The one-dimensional exponential model of H₃

Three electrons on a continuous line repel by w(r) = exp(−r/3), in atomic units. Fixed nuclei of charges 1, 1 and 1 at x = −2, 0 and 2 attract each with v(x) = −exp(−|x + 2|/3) − exp(−|x|/3) − exp(−|x − 2|/3). E is the lowest doublet, and E′ the lowest quartet. Nuclear repulsion is not included.

Bounds, including those on v, orbital energies and Onsager's cost, are rounded outwards (lower ones down, upper ones up). Gaps and the percentage recovered come from the printed numbers.

Cutting the line at ±14 with Neumann conditions can only lower E, and v ≥ −0.033 outside. With one, two or three electrons out there, their repulsion dropped and the rest bounded as below, the energy is at least −2.864 − 0.033 = −2.897, −1.741 − 2 × 0.033 = −1.807 or −3 × 0.033 = −0.099. So a lower bound for |x| < 14 holds on the whole line, up to −2.897.

At the nuclei, v(0) = −exp(−2/3) − 1 − exp(−2/3) = −2.027 and v(2) = −exp(−4/3) − exp(−2/3) − 1 = −1.777. Inside the cuts, orbitals 1 to 5 have energies of at least −1.741, −1.382, −1.028, −0.688, −0.471. Dropping w gives E ≥ −2 × 1.741 − 1.382 = −4.864.

Onsager: w is positive definite, so the three electrons with countercharges 0.8, 0.8 and 0.8 at −2, 0 and 2 have energy ≥ 0, self-terms included. In place of their repulsion, v becomes −0.2 exp(−|x + 2|/3) − 0.2 exp(−|x|/3) − 0.2 exp(−|x − 2|/3), at a cost of ½(3 + 0.8² + 0.8² + 0.8²)w(0) + 1.28w(2) + 0.64w(4) ≤ 3.286. The new levels inside the cuts give E ≥ −2 × 0.305 − 0.157 − 3.286 = −4.053, recovering 54% of w's effect (about 1.51).

A preliminary trial state gives E ≤ −3.35. Bazley's inequality w ≥ P[P(w + c)⁻¹P]⁻¹P − c holds for any projection P and shift c > 0. If P keeps the orbital products with energy under the cutoff −3.35 + 3c, all others stay at or above −3.35, and a finite matrix gives the bound. Projected singly, the pairs in the orbitals (1,1,2), even or odd under exchange, would trade means for harmonic means:
pair | number | ⟨w⟩ | 1/⟨1/(w + 0.02)⟩ − 0.02
(1,1) even | 1 | 0.675 | 0.606
(1,2) odd | 1.5 | 0.556 − 0.117 ≈ 0.439 | 0.385
(1,2) even | 0.5 | 0.556 + 0.117 ≈ 0.673 | 0.603
First order is about −4.864 + 0.675 + 1.5 × 0.439 + 0.5 × 0.673 ≈ −3.194. The cutoff −3.29 keeps 25 doublets and gives −3.359. The best trial state's main configurations in the first eight orbitals have these uncertified weights.
orbitals | energy | in that matrix's lowest state | in the best trial state
(1,1,2) | −2 × 1.741 − 1.382 = −4.864 | 0.7676 | 0.7576
(1,2,3) | −1.741 − 1.382 − 1.028 = −4.151 | 0.1396 | 0.1430
(1,1,4) | −2 × 1.741 − 0.688 = −4.170 | 0.0845 | 0.0876
(1,3,4) | −1.741 − 1.028 − 0.688 = −3.457 | 0.0049 | 0.0058
(1,2,5) | −1.741 − 1.382 − 0.471 = −3.594 | 0.0017 | 0.0020
(2,2,4) | −2 × 1.382 − 0.688 = −3.452 | 0.0008 | 0.0010
(2,3,3) | −1.382 − 2 × 1.028 = −3.438 | 0.0009 | 0.0010
all others | – | under 0.0005 | 0.0020

Rayleigh–Ritz with walls at ±14 gives upper bounds, and gaps are relative to w's effect, 1.51.
c | cutoff | Neumann states | lower | upper | gap | time
0.02 | −3.29 | 25 | −3.3581 | −3.3491 | 0.60% | 30 ms
0.2 | −2.75 | 66 | −3.3546 | −3.3507 | 0.26% | 40 ms
0.5 | −1.85 | 211 | −3.3533 | −3.3519 | 0.093% | 60 ms
1 | −0.35 | 869 | −3.35271 | −3.35219 | 0.034% | 0.35 s
At the fixed cutoff −1.85, c = 0.025 gives −3.3545, c = 0.25 gives −3.3537, c = 0.5 gives −3.3533 and c = 0.55 gives only the omitted states' −1.85 − 3 × 0.55 = −3.5. Altogether −3.35271 ≤ E ≤ −3.35219.

The same method encloses the other state.
state | bound without w (inside the cuts) | main orbitals and weight | lower | upper | minus E
lowest quartet | −4.151 | (1,2,3), 80% | −3.031082 | −3.031015 | [0.321108, 0.321695]

Moving the three nuclei gives:
spacings | nuclear repulsion | that plus E | E′ − E
1, 1 | 2w(1) + w(2) = 1.9465 | [−1.90583, −1.90497] | [0.55995, 0.56111]
1.5, 1.5 | 2w(1.5) + w(3) = 1.5809 | [−2.0228, −2.0216] | [0.43888, 0.44042]
2, 2 | 2w(2) + w(4) = 1.290431 | [−2.06228, −2.06175] | [0.321108, 0.321695]
2.5, 2.5 | 2w(2.5) + w(5) = 1.0581 | [−2.06343, −2.06281] | [0.21873, 0.21949]
3.5, 3.5 | 2w(3.5) + w(7) = 0.7198 | [−2.02978, −2.02940] | [0.08194, 0.08244]
So along this path the total has a local minimum between (2, 2) and (3.5, 3.5).